Effective mass along ∇x from the ground state's density, in a body-centred tetragonal lattice with space group I4₁/amd

In the infinite continuum, H = −∇² + (∇²√ρ)/√ρ has ground state √ρ, where

ρ = 1 − 0.4 C₁
C₁ = cos 2x sin y sin z + cos x cos 2y cos z

The coordinates are the phases of the reciprocal basis vectors, in which ∇² = ∂x² + ∂y² + 0.75∂z². For small k along ∇x the lowest band is φ|k|². Bound φ = m/m*, which is also a mean-field condensate's superfluid fraction at this density.

Bounds are rounded outwards (lower ones down, upper ones up). Percentages come from the printed numbers.

For periodic u, the state √ρ exp(iκ(x + u)) has energy κ²J, where J = ⟨ρ|∇(x + u)|²⟩ is a mean over the cell. The best u is exact to order κ², so φ = min J. Subdividing the cell proves 0.43 ≤ ρ ≤ 1.57, so φ ≥ 0.43. By Cauchy–Schwarz, any conserved current also gives a lower bound. A uniform one gives φ ≥ 1/⟨1/ρ⟩ ≥ 0.95, and straight streamlines (Leggett) the mean of each line's harmonic mean, φ ≥ 0.95. At fixed x, ρ averages to 1, so no u(x) improves on φ ≤ 1.

Any u has a residual r = ∇·ρ∇(x + u), and correcting it would lower J by exactly ⟨r (−∇·ρ∇)⁻¹ r⟩. Replacing ρ there by its extremes puts the minimum between J − R/0.43 and J − R/1.57, where R = ⟨r (−∇²)⁻¹ r⟩. These 14 waves are needed, with −∇²f = tf:

wave | t | mean square
f₁ = sin 2x sin y sin z | 5.75 | 1/8
f₂ = sin x cos 2y cos z | 5.75 | 1/8
f₃ = sin 2x | 4 | 1/2
f₄ = sin x sin y sin 2z | 5 | 1/8
f₅ = sin 2x cos 2z | 7 | 1/4
f₆ = sin 3x sin y sin 2z | 13 | 1/8
f₇ = sin x sin 3y sin 2z | 13 | 1/8
f₈ = sin 4x | 16 | 1/2
f₉ = sin 4x cos 2z | 19 | 1/4
f₁₀ = sin 4x cos 2y | 20 | 1/4
f₁₁ = sin 2x cos 4y | 20 | 1/4
f₁₂ = sin 3x sin 3y sin 2z | 21 | 1/8
f₁₃ = sin 4x cos 2y cos 2z | 23 | 1/8
f₁₄ = sin 2x cos 4y cos 2z | 23 | 1/8

∇x·∇C₁ = −2 f₁ − f₂. So u = 0 has r = 0.8 f₁ + 0.4 f₂ and R = 0.8²×(1/8)/5.75 + 0.4²×(1/8)/5.75 ≈ 0.01739, giving 0.959 ≤ φ ≤ 0.989. Next vary u in f₁ and f₂.

−∇·(C₁∇f₁) = −(5/16) f₄ − (13/16) f₆ + (13/16) f₇ + f₈ − (19/16) f₉ − (5/4) f₁₀ + (21/16) f₁₂ + (23/16) f₁₃
−∇·(C₁∇f₂) = (1/4) f₃ + (5/16) f₄ + (7/16) f₅ − (13/16) f₆ − (13/16) f₇ + (5/4) f₁₁ + (21/16) f₁₂ + (23/16) f₁₄

With coefficients c₁ and c₂, J = 1 − 0.2 c₁ − 0.1 c₂ + 0.71875 c₁² + 0.71875 c₂². Near its minimum, u = 0.14 f₁ + 0.07 f₂ has J ≈ 0.982609 and
r = −0.005 f₁ − 0.0025 f₂ + 0.007 f₃ − 0.00875 f₄ + 0.01225 f₅ − 0.06825 f₆ + 0.02275 f₇ + 0.056 f₈ − 0.0665 f₉ − 0.07 f₁₀ + 0.035 f₁₁ + 0.11025 f₁₂ + 0.0805 f₁₃ + 0.04025 f₁₄.
Then R ≈ 0.000413 (its largest parts being 24% from f₈, 18% from f₁₂ and 15% from f₁₀), so 0.98164 ≤ φ ≤ 0.98235. The best u has the symmetry of ∇x·∇ρ, and all such waves up to a cutoff give:

symmetrized waves in u | J ≤ | φ ≥ | φ ≤ | width/(1 − φ) | time
5 with t ≤ 5.75 | 0.98261 | 0.98167 | 0.98235 | 3.8% | 1 ms
12 with t ≤ 11.75 | 0.98260 | 0.98167 | 0.98235 | 3.8% | 1 ms
29 with t ≤ 20 | 0.98231 | 0.98201 | 0.98223 | 1.2% | 1 ms
64 with t ≤ 35.75 | 0.982181 | 0.982158 | 0.982175 | 0.095% | 2 ms
146 with t ≤ 61.75 | 0.98217064 | 0.98216971 | 0.98217039 | 0.0038% | 4 ms
325 with t ≤ 103.75 | 0.98217020 | 0.98217017 | 0.98217020 | 0.00017% | 10 ms

So 1.01815347 ≤ m*/m ≤ 1.01815351. Second order in ρ − 1 gives 1 − 0.01739, which is provably too high, by about 2.5% of 1 − φ. Along ∇z, φ lies in [0.9946, 0.9947], so that direction is lighter.

Changing the modulation gives:

ρ | second order | certified φ
1 − 0.2 C₁ | 0.9957 | [0.9956, 0.9957]